Ground state of 18 particles with the logarithmic repulsion −ln r on a cone

18 identical classical particles lie on the cone z = ρ, ρ ≤ 1 (ρ is the distance from the z axis). Each of the 153 pairs adds v = −ln r, with r the straight-line distance. Enclose the lowest energy E₀ over all configurations.

Bounds, including the cost of any other n, are rounded outwards (lower ones down, upper ones up). Gaps come from the printed bounds.

The tangent in r² at r = 1.46 gives v ≥ 0.12156 − 0.23457r² (rounded outwards). All points lie in a ball of squared radius 1, so Σ_pairs r² ≤ 324, and E₀ ≥ −57.5. A regular 18-gon at ρ = 1 has the distances 0.347, 0.684, 1, 1.286, 1.532, 1.732, 1.879, 1.97, 2. Unrounded, they give v = 1.0576, 0.37974, 0, −0.25121, −0.42663, −0.54931, −0.63094, −0.67784, −0.69315, so E₀ ≤ −26.01.

The best of 600 numerical descents (point group C1), with its particles grouped by place on the meridian, and with distances and energies from the unrounded positions:
particles | ρ | z | azimuths φ (°) | nearest r | Σv within
1 | 0 | 0 | – | 0.193 | 0
1 | 0.136 | 0.136 | 271 | 0.193 | 0
16 | 1 | 1 | 0 22 45 67 89 112 134 156 179 201 224 247 269 292 315 337 | 0.39 | −22.17748
Pairs between rows add 1.64612 (1 with 2), −5.54518 (1 with 3), −4.50129 (2 with 3). The total, verified and rounded up, gives E₀ ≤ −30.5778.

Let K(x, x′) = Σ_m K_m(s, s′) cos m(φ − φ′), s being the place on the meridian. If each K_m is a positive semidefinite form in a few functions of s, then Σ_ij K, with i = j included, is a sum of squares. Subtracting it and sharing the one-body terms among the pairs gives E₀ ≥ 153 min [v − 2K(x, x′) + W(x) + W(x′)] with W = −K(x, x)/17. With functions adapted to the trial configuration above, a semidefinite program picks K at sampled positions, and the minimum is then bounded rigorously on small cells that cover all positions. Its dual, the relaxed optimum, is a pair distribution that no configuration need have. The table gives its (uncertified) particle count and mean z in zones cut midway between the rows above. Gaps are relative to 18a|v′(a)| = 18.0, with a = 0.388 the median nearest distance.
functions for m = 0, 1, … | relaxed optimum | lower bound | gap | seconds
3 2 1 1 | 1.48 at ≈0, 0.06 at 0.29, 16.46 at 1 | −38.51 | 44% | 4.0
5 3 2 1 1 1 | 1.36 at ≈0, 0.19 at 0.26, 16.45 at 1 | −33.53 | 16% | 4.2
6 4 4 3 2 2 1 1 1 1 | 1.45 at ≈0, 0.33 at 0.23, 16.22 at 1 | −31.092 | 2.9% | 5.7
8 6 6 5 4 4 3 3 2 2 1 1 1 1 | 0.98 at ≈0, 0.94 at 0.13, 16.08 at 1 | −30.6268 | 0.27% | 7.1
11 9 8 8 7 6 6 5 4 4 3 3 2 2 2 1 1 1 1 | 0.98 at ≈0, 0.95 at 0.13, 16.07 at 1 | −30.6192 | 0.23% | 6.2

A harmonic costs nothing on a thin ring where its own sum vanishes. On the trial's largest row, the unrounded angles give Σ_ij cos m(φ − φ′) = 0.01, 5×10⁻⁵, 3×10⁻⁷, 3×10⁻⁹, 0, 0, 0, 0, 0, 0, 2×10⁻⁹, 3×10⁻⁷, 6×10⁻⁵, 0.01 for m = 1 to 14. Most of the best kernel's gap of 0.0414 is lost in passing from sampled positions to whole cells.

The number n of particles with z < 0.5625 is 2 in the trial and 1.93 in the best kernel's relaxed optimum. Once n is fixed, pairs with two, one or no particles there can have separate minima. For n = 2 a new kernel gives 1 × (−0.5740385) + 32 × (−0.1621452) + 120 × (−0.2068227) ≥ −30.5815. One more kernel is made for n = 0 to 1 together and one for n = 3 to 18 together (27 s in all), and each n takes the best bound from any kernel, the earlier ones included:
n | E, at least
0 | −26.5893
1 | −29.9777
2 | −30.5815
3 | −29.6654
4 | −28.2441
5 to 18 | −26.7732
Every ground state thus has n = 2, and any other n costs at least 0.6 more. In all, −30.5815 ≤ E₀ ≤ −30.5778, a gap of 0.021% against the tangent's 150%.